Bound states of a network with nine attractive vertices and two leads

The wires are AC, CF, DE, FM, GJ, HI, IL, JM, KL, KN of length 1; AB, AD, EG, EH, HK of length 2. Half-infinite leads start at L (two of them). A continuous ψ has the energy ∫ψ′² + Σαψ(vertex)², with α = −2 at D, G, J and K; α = −1 at A, B, F, I and N; α = 0 at H; α = 1 at C, E, L and M. Count the levels λ = −κ² below the continuum, and bound them.

Bounds on λ and κ are rounded outwards (lower ones down, upper ones up), and for the supersolution κ coth κℓ is rounded down and κ/sinh κℓ up. Percentages and factors come from the printed bounds, and are rounded up.

For given vertex values, named after the vertices, the least energy is approached with ψ linear on the wires and nearly constant on the leads:

A² − B²/2 + 3C² − D²/2 + 3E² + F² − G²/2 + 2H² + I² + K²/2 + 3L² + 3M² − AB − 2AC − AD − 2CF − 2DE − EG − EH − 2FM − 2GJ − 2HI − HK − 2IL − 2JM − 2KL − 2KN
= −(1/2)(B + A)² + (3/2)(A − 2C/3 − D/3)² + (7/3)(C − D/7 − 3F/7)² − (5/7)(D + 7E/5 + F/5)² + (3/5)(F + E/3 − 5M/3)² − (1/2)(G + E + 2J)² + (I − H − L)² + 2(J + E/2 − M/2)² + (5/6)(M + E)² + (7/2)(E − H/7)² + (13/14)(H − 7K/13 − 14L/13)² + (12/13)(L − 5K/3)² − (7/3)(K + 3N/7)² + (3/7)N².

With four negative squares, there are exactly four negative levels.

Cutting every wire at its midpoint lowers all levels, and forcing ψ = 0 at a vertex's neighbours raises the lowest. Either way, each attractive vertex is left at the centre of a star, whose κ solves one equation.

vertex | cut star | pinned star
A | κ[tanh(κ/2) + 2 tanh(κ)] = 1, κ ≤ 0.67 | unbound: Σ1/ℓ = 2 ≥ 1
B | κ[tanh(κ)] = 1, κ ≤ 1.2 | κ[coth(2κ)] = 1, κ ≥ 0.957
D, G | κ[tanh(κ/2) + tanh(κ)] = 2, κ ≤ 1.362 | κ[coth(κ) + coth(2κ)] = 2, κ ≥ 0.742
F, I | κ[2 tanh(κ/2)] = 1, κ ≤ 1.044 | unbound: Σ1/ℓ = 2 ≥ 1
J | κ[2 tanh(κ/2)] = 2, κ ≤ 1.544 | unbound: Σ1/ℓ = 2 ≥ 2
K | κ[2 tanh(κ/2) + tanh(κ)] = 2, κ ≤ 1.107 | unbound: Σ1/ℓ = 5/2 ≥ 2
N | κ[tanh(κ/2)] = 1, κ ≤ 1.544 | unbound: Σ1/ℓ = 1 ≥ 1

So −2.39 ≤ λ₁ ≤ −0.915.

For given vertex values, the least energy plus κ²∫ψ² is a quadratic form. Its matrix Q has the diagonal α + κ×(leads) + Σκ coth κℓ and the off-diagonals −κ/sinh κℓ. At κ = 1.27, (κ coth κℓ, κ/sinh κℓ) is (1.487, 0.775) for ℓ = 1; (1.285, 0.202) for ℓ = 2. Rounded down and applied to (1, 1, 2, 4, 3, 6, 50, 1, 1, 49, 2, 1, 11, 4), Q gives

A: 3.057×1 − 0.202×(1 + 4) − 0.775×2 = 0.497
B: 0.285×1 − 0.202×1 = 0.083
C: 3.974×2 − 0.775×(1 + 6) = 2.523
D: 0.772×4 − 0.202×1 − 0.775×3 = 0.561
E: 5.057×3 − 0.775×4 − 0.202×(50 + 1) = 1.769
F: 1.974×6 − 0.775×(2 + 11) = 1.769
G: 0.772×50 − 0.202×3 − 0.775×49 = 0.019
H: 4.057×1 − 0.202×(3 + 2) − 0.775×1 = 2.272
I: 1.974×1 − 0.775×(1 + 1) = 0.424
J: 0.974×49 − 0.775×(50 + 11) = 0.451
K: 2.259×2 − 0.202×1 − 0.775×(1 + 4) = 0.441
L: 6.514×1 − 0.775×(1 + 2) = 4.189
M: 3.974×11 − 0.775×(6 + 49) = 1.089
N: 0.487×4 − 0.775×2 = 0.398

Such a positive vector with no negative row (a supersolution) makes Q positive semidefinite, so λ₁ ≥ −1.6129. In general Q has one negative pivot for each level below −κ². Take the pivots from A to N.

At κ = 1.264 they are 3.04, 0.267, 3.76, 0.748, 4.24, 1.81, 0.754, 4.03, 1.82, 0.167, 2.24, 5.88, 0.030, 0.201, and at 1.263 the negative one is M's −0.058, so −1.5977 ≤ λ₁ ≤ −1.5951.
At κ = 1.114 they are 2.66, 0.118, 3.47, 0.495, 3.31, 1.57, 0.505, 3.64, 1.58, −0.564, 1.89, 5.19, 4.54, 0.0011, and at 1.113 the negative ones are J's −0.57 and N's −0.00030, so −1.2410 ≤ λ₂ ≤ −1.2387.
At κ = 1.006 they are 2.40, 0.011, 2.51, 0.190, 0.601, 0.764, 0.152, 2.91, 1.39, −4.64, 1.65, 4.65, 3.59, −0.166, and at 1.005 the negative ones are F's −2.2, J's −0.51 and N's −0.17, so −1.0121 ≤ λ₃ ≤ −1.0100.
At κ = 0.902 they are 2.16, −0.091, 3.33, 0.186, 0.031, 1.08, −3.32, 3.39, 1.29, 0.445, 1.41, 4.00, 1.70, −0.391, and at 0.901 the negative ones are B's −0.092, E's −0.010, M's −1.4 and N's −0.23, so −0.8137 ≤ λ₄ ≤ −0.8118.

Against those upper bounds, κ² of the deepest cut stars overstates the binding energies by at most 50%, 93%, 84% and a factor of 2.3, and the supersolution, with κ set just above the numerical ground state's, overstates the first by at most 1.2%.

With R the inverse of the zero-energy form's matrix, changing one α by −1/Rᵥᵥ makes that form singular, and a level passes through zero.

vertex | α | Rᵥᵥ | the count becomes
A | −1 | 17/15 | 5 for α < −32/17 ≈ −1.88
B | −1 | −13/15 | 3 for α ≥ 2/13 ≈ 0.154
C | 1 | 23/15 | 5 for α < 8/23 ≈ 0.348
D | −2 | −13/15 | 3 for α ≥ −11/13 ≈ −0.846
E | 1 | 1/3 | 5 for α < −2
F | −1 | 19/3 | 5 for α < −22/19 ≈ −1.16
G | −2 | 23/15 | 5 for α < −61/23 ≈ −2.65
H | 0 | 7/3 | 5 for α < −3/7 ≈ −0.429
I | −1 | 27/4 | 5 for α < −31/27 ≈ −1.15
J | −2 | 17/15 | 5 for α < −49/17 ≈ −2.88
K | −2 | 0 | 4 for every α
L | 1 | 13/12 | 5 for α < 1/13 ≈ 0.0769
M | 1 | 23/15 | 5 for α < 8/23 ≈ 0.348
N | −1 | 7/3 | 5 for α < −10/7 ≈ −1.43